Barta's bound for the XXZ model on a 9-site fragment of the face-centred cubic lattice

For 9 spins 1/2, H = Σ (−SᵢˣSⱼˣ − SᵢʸSⱼʸ − 0.5 SᵢᶻSⱼᶻ) over 15 bonds: 1–2, 1–3, 1–5, 1–6, 1–7, 2–4, 2–5, 2–7, 3–6, 3–7, 3–8, 5–7, 5–9, 6–7, 6–8. Bound the lowest energy E with total Sᶻ = 1/2, and the step from E to the lowest energy with Sᶻ = 3/2.

Bounds are rounded outwards (lower ones down, upper ones up) unless marked “about”, and the stars' minima are rounded down. Errors and the step's range come from the printed bounds.

Every exchange element is −1/2, though the graph has odd loops, so E ≥ min Hψ/ψ for any ψ > 0 on the 126 configurations with 4 spins down. If a counts antiparallel bonds, ψ = 1 has Hψ/ψ = −1.875 − 0.25a. As a is at most 12 and averages 15×2×4×5/(9×8) = 25/3, −4.875 ≤ E ≤ −3.958.

Take ψ = tᵃ with t = 1.04. Exchanging an antiparallel bond's spins adds −½t^(the change in a) to the diagonal energy. The worst configuration at each a:
a | configurations | down spins of the worst | Hψ/ψ
12 | 1 | {2,3,5,6} | 1.125 − ½(2t⁻¹ + 2t⁻² + 8t⁻³) ≥ −4.318
11 | 4 | {3,4,5,6} | 0.875 − ½(t + 4t⁻¹ + 3t⁻² + 3t⁻³) ≥ −4.289
10 | 17 | {2,3,5,8} | 0.625 − ½(t² + 1 + 8t⁻¹) ≥ −4.262
9 | 40 | {1,2,5,8} | 0.375 − ½(6t + 3) ≥ −4.245
8 | 37 | {1,3,4,6} | 0.125 − ½(t³ + 4t + 3) ≥ −4.018
7 | 12 | {2,4,5,8} | −0.125 − ½(2t³ + 2t² + 2t + t⁻¹) ≥ −3.853
6 | 10 | {1,2,5,7} | −0.375 − ½(6t³) ≥ −3.750
5 | 4 | {3,4,6,8} | −0.625 − ½(5t³) ≥ −3.438
4 | 1 | {2,4,5,9} | −0.875 − ½(4t³) ≥ −3.125
So E ≥ −4.318. Raising t worsens the row a = 9, and lowering it a = 12. Numerically, those values of a hold 37% and 1.6% of the true state's weight.

For comparison, a star of d bonds with Sᶻ = m has its lowest level at −Δ/4 − ½√((d+1)²/4 + (Δ² − 1)m²) if |m| ≤ (d − 1)/2, where Δ = −0.5 is the zz coupling. Its polarized states, at Δd/4, lie higher. H is half the sum of the stars of 1, 2, 4 and 5 bonds around every site, with the minima 0.125 − 2/4, 0.125 − ½√(1.5² − 0.75×0.5²), 0.125 − ½√(2.5² − 0.75×0.5²) and 0.125 − 6/4, so E ≥ ½(−2×0.375 − 0.594 − 4×1.107 − 2×1.375) = −4.261.

The eigenvector certifies −4.01616 ≤ E ≤ −4.01615. Barta's and Rayleigh's bounds, each optimized, with parameters counted after symmetry and errors relative to that upper end:
  tᵃ (1 parameter): −4.259 (6.0%) and −4.002 (0.35%)
  a factor per bond and site (11 parameters): −4.086 (1.7%) and −4.0130 (0.078%)
  + pairs at distance 2 (14 parameters): −4.0246 (0.21%) and −4.01612 (<0.001%)
  + all pairs (14 parameters): −4.0246 (0.21%) and −4.01612 (<0.001%)
Rayleigh's best t is about 1.094, and at its unrounded value Barta's bound is about −4.4.

With 3 spins down, such functions give [−3.8516, −3.84625]. So by them alone the step lies between −3.8516 + 4.01612 = 0.16452 and −3.84625 + 4.0246 = 0.17835. That sector's eigenvector certifies [−3.84627, −3.84626], and the two eigenvectors narrow the difference to [0.16988, 0.1699].